Bounds on the magnetization curve of the spin-1/2 Heisenberg antiferromagnet on a bond-depleted simple cubic lattice, J = (1, 1, 2/3, 1)

Spins 1/2 sit on an infinite simple cubic lattice with 1/4 of its bonds removed. Its 3D cell has eight sites (A1 to A4, B1 to B4), and B3(−1,0,0) is B3 shifted by (−1,0,0) cells. Each cell's 18 bonds form four symmetry classes:
class 1, J₁ = 1: A1–B3, A1–B3(−1,0,0), A2–B2, A2–B2(−1,0,0), A3–B1, A3–B1(1,0,0), A4–B4, A4–B4(1,0,0) (making chains)
class 2, J₂ = 1: A1–A2(0,−1,0), A1–A2(1,−1,0), A3–A4(0,0,1), A3–A4(1,0,1) (making chains)
class 3, J₃ = 2/3: B1–B2, B3–B4(1,−1,1) (making dimers)
class 4, J₄ = 1: A1–B1, A2–B4, A3–B3, A4–B2 (making dimers)
H = Σ J Sᵢ·Sⱼ − h Σ Sᶻᵢ counts each bond once, with ħ = 1. Bound the ground-state energy per site e at every h ≥ 0, and the field h* at which all spins become polarized.

Decimal bounds and ranges are rounded outwards (lower ends down, upper ends up). Gaps and the trial energy's size come from the rounded bounds.

Let c₁, c₂, c₃, c₄ be the mean of ⟨S·S⟩ over each class, and m that of ⟨Sᶻ⟩, which by site letter is m = (1/2)m(A) + (1/2)m(B). Then e = c₁ + (1/2)c₂ + (1/6)c₃ + (1/2)c₄ − hm. A piece with total spin T has Tᶻ ≤ T, so any rising line under its levels, plotted against T, is an operator inequality in Tᶻ. Averaged over the piece's symmetry copies, it holds for these means in any state. S₁, S₂, … are a piece's spins as listed, and a sum of spins shares its letter with its quantum number.

The bond A1–B3 has levels −3/4, 1/4 at T = 0, 1, so c₁ ≥ max[−3/4, m(A) + m(B) − 3/4].
The bond A1–A2(0,−1,0) likewise gives c₂ ≥ max[−3/4, 2m(A) − 3/4].
The bond B1–B2 likewise gives c₃ ≥ max[−3/4, 2m(B) − 3/4].
The bond A1–B1 likewise gives c₄ ≥ max[−3/4, m(A) + m(B) − 3/4].
(a) On the four-arm star {A1, B1, B3, A2(0,−1,0), B3(−1,0,0)}, K = S₂+S₃+S₄+S₅ and T = S₁+K give S₁·K = (1/2)T(T+1) − (1/2)K(K+1) − 3/8. Its lowest level for each T is −1, −3/2, 1 at T = 1/2, 3/2, 5/2, and Tᶻ averages to 2m(A) + 3m(B). So
  2c₁ + c₂ + c₄ ≥ max[−3/2, 5m(A) + (15/2)m(B) − 21/4].
(b) On the two-arm star {A1, B3, B3(−1,0,0)}, K = S₂+S₃ and T = S₁+K give S₁·K = (1/2)T(T+1) − (1/2)K(K+1) − 3/8. Its lowest level for each T is −1, 1/2 at T = 1/2, 3/2, and Tᶻ averages to m(A) + 2m(B). So
  2c₁ ≥ max[−1, (3/2)m(A) + 3m(B) − 7/4].
(c) On the square {A1, A1(1,0,0), B3, A2(1,−1,0)} (opposite corners first), K = S₁+S₂, L = S₃+S₄ and T = K+L give K·L = (1/2)T(T+1) − (1/2)L(L+1) − (1/2)K(K+1). Its lowest level for each T is −2, −1, 1 at T = 0, 1, 2, and Tᶻ averages to 3m(A) + m(B). So
  2c₁ + 2c₂ ≥ max[−2, 3m(A) + m(B) − 2, 6m(A) + 2m(B) − 3].
(d) The square {A1, A3, B1, B3} (opposite corners first) has the levels of (c), and Tᶻ averages to 2m(A) + 2m(B). So
  2c₁ + 2c₄ ≥ max[−2, 2m(A) + 2m(B) − 2, 4m(A) + 4m(B) − 3].

Minimizing e under these, with c₁ ≤ 1/4, c₂ ≤ 1/4, c₃ ≤ 1/4, c₄ ≤ 1/4, |m(A)| ≤ 1/2 and |m(B)| ≤ 1/2, gives a broken line:
h | optimal c₁, c₂, c₃, c₄ | optimal m(A), m(B) | e ≥
0 to 5/3 | −7/20, −7/20, −3/4, −9/20 | 1/5, 0 | −7/8 − (1/10)h
5/3 to 17/6 | −1/4, −53/84, 13/84, −31/84 | −1/14, 19/42 | −365/504 − (4/21)h
17/6 to 61/18 | −1/4, −1/3, −1/12, −1/4 | 1/6, 1/3 | −5/9 − (1/4)h
61/18 to 41/9 | −5/28, −9/28, −1/28, −5/28 | 3/14, 5/14 | −73/168 − (2/7)h
above 41/9 | 1/4, 1/4, 1/4, 1/4 | 1/2, 1/2 | 13/24 − (1/2)h
As e is concave in h, and its slope is at least −1/2, only the corners need proof, each by a positive combination of the inequalities:
  h = 0: e = (1/6)c₃ + (1/2)(2c₁ + c₂ + c₄) ≥ −1/8 − 3/4 = −7/8
  h = 5/3: e = (1/6)(c₃ − 2m(B)) + (1/6)(2c₁ + c₂ + c₄) + (1/6)(2c₁ + 2c₂ − 3m(A) − m(B)) + (1/3)(c₁ + c₄ − m(A) − m(B)) ≥ −1/8 − 1/4 − 1/3 − 1/3 = −25/24
  h = 17/6: e = (1/6)(c₃ − 2m(B)) + (2/9)(c₄ − m(A) − m(B)) + (1/18)(4c₁ − 3m(A) − 6m(B)) + (1/4)(2c₁ + 2c₂ − 3m(A) − m(B)) + (5/18)(c₁ + c₄ − m(A) − m(B)) ≥ −1/8 − 1/6 − 7/36 − 1/2 − 5/18 = −91/72
  h = 61/18: e = (5/18)(c₁ − m(A) − m(B)) + (1/6)(c₃ − 2m(B)) + (1/2)(c₄ − m(A) − m(B)) + (1/18)(4c₁ − 3m(A) − 6m(B)) + (1/4)(2c₁ + 2c₂ − 3m(A) − m(B)) ≥ −5/24 − 1/8 − 3/8 − 7/36 − 1/2 = −101/72
  h = 41/9: e = (1/9)(c₁ − m(A) − m(B)) + (1/2)(c₂ − 2m(A)) + (1/6)(c₃ − 2m(B)) + (1/2)(c₄ − m(A) − m(B)) + (2/9)(4c₁ − 3m(A) − 6m(B)) ≥ −1/12 − 3/8 − 1/8 − 3/8 − 7/9 = −125/72

Trial states give upper bounds. In the cone state the spins have azimuth 0° at A1, 180° at A2, 0° at A3, 180° at A4, 180° at B1, 0° at B2, 180° at B3, 0° at B4 in every cell, and one polar angle θ. So e ≤ −(13/24) sin²θ + (13/24) cos²θ − (1/2)h cos θ, which is least at cos θ = (3/13)h, up to 1.
State 1 has A1, A3, B2 and B4 down and the rest up: c₁ = −1/4, c₂ = −1/4, c₃ = −1/4, c₄ = −1/4 and m = 0, so e ≤ −13/24.
State 2 has all spins up: c₁ = 1/4, c₂ = 1/4, c₃ = 1/4, c₄ = 1/4 and m = 1/2, so e ≤ 13/24 − (1/2)h.

The pieces are added one at a time below. Gaps are relative to 0.541, the size of the trial energy at h = 0. The last column is what the inequalities allow once e is at most the trial energy, before that is rounded.
h | e ≥ from bonds | with (a) | with (b) | with (c) | with (d) | e ≤ | gap | m over its saturated value
0 | −1.625 | −0.875 | −0.875 | −0.875 | −0.875 | −0.541 (state 1) | 62% | ≤ 0.51
1 | −1.625 | −1.025 | −1.025 | −1.018 | −0.975 | −0.599 (cone) | 70% | ≤ 0.64
2 | −1.625 | −1.209 | −1.196 | −1.161 | −1.106 | −0.772 (cone) | 62% | ≤ 0.76
3 | −1.625 | −1.459 | −1.408 | −1.332 | −1.306 | −1.060 (cone) | 45% | 0.12 to 0.87
4 | −1.709 | −1.709 | −1.619 | −1.578 | −1.578 | −1.464 (cone) | 21% | 0.36 to 0.98

Above h = 41/9 the lower bound equals the polarized state's energy, so h* ≤ 41/9. The cone is lower than that state up to h = 13/3. Small tilts εu, with u = −3, 3, −3, 3, 2, −2, 2, −2 on A1, A2, A3, A4, B1, B2, B3, B4, do better. As Σ(uᵢ − uⱼ)² is 200, 144, 32 and 100 by class, they change a cell's energy by ε²/2 times hΣSᵢuᵢ² − ΣJSᵢSⱼ(uᵢ − uⱼ)² = 26h − 349/3, which is negative for h < 349/78. So 4.474 ≤ h* ≤ 4.556.